Rydberg blockade on a 29-site patch of the honeycomb lattice, at detuning Δ = 4

29 atoms sit on a triangular grid of spacing 1 (dots are empty):
 .   .   .   1   2   .
   .   .   3   .   .   .
 .   .   .   4   5   .
   .   6   7   .   8   9
10  11   .  12  13   .
   .  14  15   .  16   .
17  18   .  19  20   .
   .  21  22   .  23  24
 .   .   .  25  26   .
   .   .  27   .   .   .
 .   .   .  28  29   .
A radius of 1.9 blockades 87 pairs. No such pair may be doubly excited. In units of half the Rabi frequency, H = −Σ σˣᵢ − Δk on the allowed configurations, where k counts excited atoms and Δ = 4. Bound the lowest energy E₀.

Bounds, including those on Hψ/ψ, ⟨k⟩ and the cliques' levels, are rounded outwards (lower ones down, upper ones up) unless marked ≈. Widths come from the printed bounds.

Keeping the blockade only inside the cliques {1,2,3}, {4,6,7,12}, {5,8,9,13}, {10,17}, {11,14,15,18}, {16}, {19,21,22,25}, {20,23,24,26}, {27,28,29} enlarges the space, which can only lower the energy. Each clique is then a superatom whose drive grows as √size, with lowest level −(4 + √(16 + 4×4))/2 > −4.829, −(4 + √(16 + 4×3))/2 > −4.646, −(4 + √(16 + 4×2))/2 > −4.45 and −(4 + √(16 + 4×1))/2 > −4.237, so E₀ ≥ −5×4.829 − 2×4.646 − 4.45 − 4.237 = −42.124.

Off-diagonal elements are ≤ 0, so E₀ ≥ min Hψ/ψ for any ψ > 0 (Barta). The N(k) configurations with k excitations leave at most F(k) atoms free to be excited. Take ψ = 1.45ᵏ. Then Hψ/ψ (last column) is lowest for an excited set that leaves the most free:
k | N | such a set | its free atoms | F | −k/1.45 − 4k − 1.45F ≥
0 | 1 | {} | {1…29} | 29 | −42.05
1 | 29 | {1} | {5…29} | 25 | −40.94
2 | 319 | {2,9} | {4,6,7,10,11,12,14…29} | 22 | −41.28
3 | 1722 | {1,24,29} | {5…19,21,22,25} | 18 | −40.17
4 | 4937 | {2,9,16,24} | {4,6,7,10,11,14,15,17,18,21,22,25,27,28,29} | 15 | −40.51
5 | 7612 | {2,4,9,16,24} | {10,11,14,15,17,18,21,22,25,27,28,29} | 12 | −40.85
6 | 6080 | {2,4,9,16,24,29} | {10,11,14,15,17,18,21,22,25} | 9 | −41.19
7 | 2260 | {2,4,9,16,24,25,29} | {10,11,14,15,17,18} | 6 | −41.53
8 | 328 | {2,4,9,10,15,16,21,24} | {27,28,29} | 3 | −41.87
9 | 16 | {1,5,6,15,16,17,24,25,29} | {} | 0 | −42.21
So this ψ gives E₀ ≥ −42.21. From above, ψ = 8.3ᵏ weights the rows by N×68.89ᵏ, mostly k = 7 (2.2%), k = 8 (22.4%) and k = 9 (75.3%). The unrounded weights give ⟨k⟩ ≥ 8.728, so E₀ ≤ −(4 + 2/8.3)⟨k⟩ ≤ −37.01.

Now let ψ be any function of k. Barta gives E₀ ≥ −41.82 if every ratio r(k) = ψ(k+1)/ψ(k) has F(k)r(k) ≤ 41.82 − 4k − k/r(k−1). Rounding each down:
  r(0) = 41.82/29 → 1.442
  r(1) = (41.82 − 4 − 1/1.442)/25 → 1.485
  r(2) = (41.82 − 8 − 2/1.485)/22 → 1.476
  r(3) = (41.82 − 12 − 3/1.476)/18 → 1.543
  r(4) = (41.82 − 16 − 4/1.543)/15 → 1.548
  r(5) = (41.82 − 20 − 5/1.548)/12 → 1.549
  r(6) = (41.82 − 24 − 6/1.549)/9 → 1.549
  r(7) = (41.82 − 28 − 7/1.549)/6 → 1.55
  r(8) = (41.82 − 32 − 8/1.55)/3 → 1.552
and finally 41.82 − 36 − 9/1.552 ≈ 0.021 ≥ 0. This is a tridiagonal eigenproblem with squared off-diagonals (k+1)F(k) = 29, 50, 66, 72, 75, 72, 63, 48, 27. Rayleigh's upper bound replaces F(k) by its mean (k+1)N(k+1)/N(k), giving 29, 2²×319/29 ≈ 44.0, 3²×1722/319 ≈ 48.6, 4²×4937/1722 ≈ 45.9, 5²×7612/4937 ≈ 38.5, 6²×6080/7612 ≈ 28.8, 7²×2260/6080 ≈ 18.2, 8²×328/2260 ≈ 9.29, 9²×16/328 ≈ 3.95.

Barta's and Rayleigh's bounds, each optimized separately, with parameters counted after symmetry and widths relative to the 2.6901 that driving provably gains below −36:
  ψ(k), from the two tridiagonal eigenvalues (9 parameters): [−41.8118, −37.0428], 177%
  a factor per excited atom (16 parameters, 0.3 s): [−40.7710, −38.5429], 83%
  × a function of k (24 parameters, 0.2 s): [−40.0874, −38.5438], 57%
  × a factor per free atom (39 parameters, 2 s): [−39.0060, −38.6421], 14%
  × pair factors at distance 2 in the blockade graph (102 parameters, 45 s): [−38.9307, −38.6509], 10%
  eigenvector (all 23,304 configurations): [−38.6902, −38.6901]

With 102 parameters, the ψ found by minimizing ⟨H⟩ has min Hψ/ψ ≈ −56.32, while Barta's best ψ has ⟨H⟩ ≈ −38.41.

Eigenvectors also give E₀ ≥ −36.5979 at Δ = 3.75 and −40.7984 at 4.25. By concavity in Δ, the ground state's ⟨k⟩ lies between 4(38.6901 − 36.5979) = 8.3688 and 4(40.7984 − 38.6901) = 8.4332. So a measurement finds one of the 16 maximum independent sets with probability ≥ ⟨k⟩ − 8 ≥ 0.3688 (numerically 0.54).